The equation of state of the t–J model on the diamond chain with flux π

Spin-½ electrons move on an infinite one-dimensional lattice with sites A, B and C in each cell, and the operators c are projected so that no site is doubly occupied. Each cell's bonds, with the far end's cell offset in brackets, are A–B, A–C, B–A(1), with t = 1; C–A(1), with t = −1. Coordination numbers are 4 for A, and 2 for B and C.

  H = Σ_bonds [−t T_ij + J(S_i·S_j − (1/4) n_i n_j)],

with T_ij = Σ_σ (c†_iσ c_jσ + h.c.), n_i = n_i↑ + n_i↓ and S_i the spin at i. Here J = 0.4. Let e(n) be the ground-state energy per site at n electrons per site. What do bounds on it prove about the chemical potential, the charge gap at n = 1/3 and phase separation?

Bounds are rounded outwards (lower ones down, upper ones up), the lines' intercepts down and trial values Φ up. Percentages come from the printed numbers.

Lower bounds come from Anderson's argument. In a symmetry-averaged state equivalent terms have equal means, so one cell of H − μ Σ n_i has the same mean as any cluster operator h with the same total coefficient for each type of term. That mean is at least the lowest level of h over all particle numbers. The equivalent sites are B ~ C. Symmetries may change signs of c, so within a type a hopping on a bond of opposite t counts with a minus sign. The coefficients are optimized on the sites A0 B0 C0 A1 B1, and then on A0 B0 C0 A1 B1 C1 A2 B2 C2, in 2 s a point. Sites are named by position, so B1 is site B of cell 1. Upper bounds are from matrix-product states of bond dimension up to 56. The gap between the two is given relative to the energy that the upper bound gains over uncorrelated sites, filled at random.

At n = 1/3, with sites numbered from 1 as listed, the coefficients on five sites, at μ = −2, round to
  h = −T_12 − T_13 − T_24 + T_34 + 0.646 S_1·S_2 + 0.32 S_1·S_3 + 0.32 S_2·S_4 + 0.32 S_3·S_4 − 0.006 S_4·S_5 − 0.162 n_1 n_2 − 0.08 n_1 n_3 − 0.08 n_2 n_4 − 0.08 n_3 n_4 + 0.002 n_4 n_5 + n_1 + n_4 + 2 n_2 + 2 n_3.
With 0, 1, 2, … electrons the lowest levels are about 0.000, 0.000, −0.00006, 0.0003, 1.98, 4.77. The proved minimum gives e ≥ [−0.0001 − 2]/3 = −0.6667.

The table's other lower bounds, including all those on 9 sites, come from separate certificates that are not shown. Unless stated otherwise, what follows uses the better lower bound in each row. Each certificate holds at every density, as a line of slope μ below e(n).
n | lower bound, 5 sites | lower bound, 9 sites | upper bound | uncorrelated sites | gap | the better bound's line
1/9 | −0.2223 | −0.2223 | −0.2222 | −0.0016 | 0.045% | −0.0001 − 2n
1/6 | −0.3334 | −0.3334 | −0.3333 | −0.0037 | 0.030% | −0.0001 − 2n
1/3 | −0.6667 | −0.6668 | −0.6666 | −0.0148 | 0.015% | −0.0001 − 2n
1/2 | −0.8128 | −0.7571 | −0.7463 | −0.0333 | 1.5% | −0.5686 − 0.377n
2/3 | −0.8307 | −0.7807 | −0.7729 | −0.0593 | 1.1% | −1.1047 + 0.486n
7/9 | −0.7327 | −0.6801 | −0.6619 | −0.0807 | 3.1% | −1.6259 + 1.216n
5/6 | −0.6575 | −0.6046 | −0.5925 | −0.0926 | 2.4% | −1.8296 + 1.47n
Exactly, e(0) = 0.

Since e is convex, its slopes on either side of n lie between those of any chords to a lower and a higher density. The best chords give:
  n = 1/9: μ ≥ (−0.2223 − 0)/(1/9) ≥ −2.01 and μ ≤ (−0.6666 + 0.2223)/(2/9) ≤ −1.99
  n = 1/6: μ ≥ (−0.3334 − 0)/(1/6) ≥ −2.01 and μ ≤ (−0.6666 + 0.3334)/(1/6) ≤ −1.99
  n = 1/3: μ ≥ (−0.6667 − 0)/(1/3) ≥ −2.01 and μ ≤ (−0.7463 + 0.6667)/(1/6) ≤ −0.47
  n = 1/2: μ ≥ (−0.7571 + 0.6666)/(1/6) ≥ −0.55 and μ ≤ (−0.7729 + 0.7571)/(1/6) ≤ −0.09
  n = 2/3: μ ≥ (−0.7807 + 0.7463)/(1/6) ≥ −0.21 and μ ≤ (−0.6619 + 0.7807)/(1/9) ≤ 1.07
  n = 7/9: μ ≥ (−0.6801 + 0.7729)/(1/9) ≥ 0.83 and μ ≤ (−0.5925 + 0.6801)/(1/18) ≤ 1.58
  n = 5/6: μ ≥ (−0.6046 + 0.6619)/(1/18) ≥ 1.03
The charge gap at n = 1/3, the jump of the slope, is at most −0.47 + 2.01 = 1.54. Chords cannot show that it is positive.

If two densities coexist, e is linear between them. That rules out these pairs, and any that enclose them:
  1/6 and 1/2: mixed with weights 1/2 and 1/2, they have energy at least −0.5453, but e(1/3) ≤ −0.6666;
  1/3 and 2/3: mixed with weights 1/2 and 1/2, they have energy at least −0.7237, but e(1/2) ≤ −0.7463;
  1/2 and 7/9: mixed with weights 2/5 and 3/5, they have energy at least −0.7109, but e(2/3) ≤ −0.7729.

At a given μ the density minimizes e − μn. A line a + sn and a trial value Φ of e − μn then require a + (s − μ)n ≤ Φ.
  At μ = −1.3 the state with n = 1/3 reaches −0.2332, so n ≥ (−0.2332 + 0.0001)/(−2 + 1.3) ≥ 0.33 and n ≤ (−0.2332 + 0.5686)/(−0.377 + 1.3) ≤ 0.37.
  At μ = −0.6 the state with n = 1/3 reaches −0.4666, so n ≥ (−0.4666 + 0.0001)/(−2 + 0.6) ≥ 0.33 and n ≤ (−0.4666 + 0.5686)/(−0.377 + 0.6) ≤ 0.46.
  At μ = 0.1 the state with n = 2/3 reaches −0.8395, so n ≥ (−0.8395 + 0.5686)/(−0.377 − 0.1) ≥ 0.56 and n ≤ (−0.8395 + 1.1047)/(0.486 − 0.1) ≤ 0.69.
  At μ = 0.8 the state with n = 2/3 reaches −1.3062, so n ≥ (−1.3062 + 1.1047)/(0.486 − 0.8) ≥ 0.64 and n ≤ (−1.3062 + 1.6259)/(1.216 − 0.8) ≤ 0.77.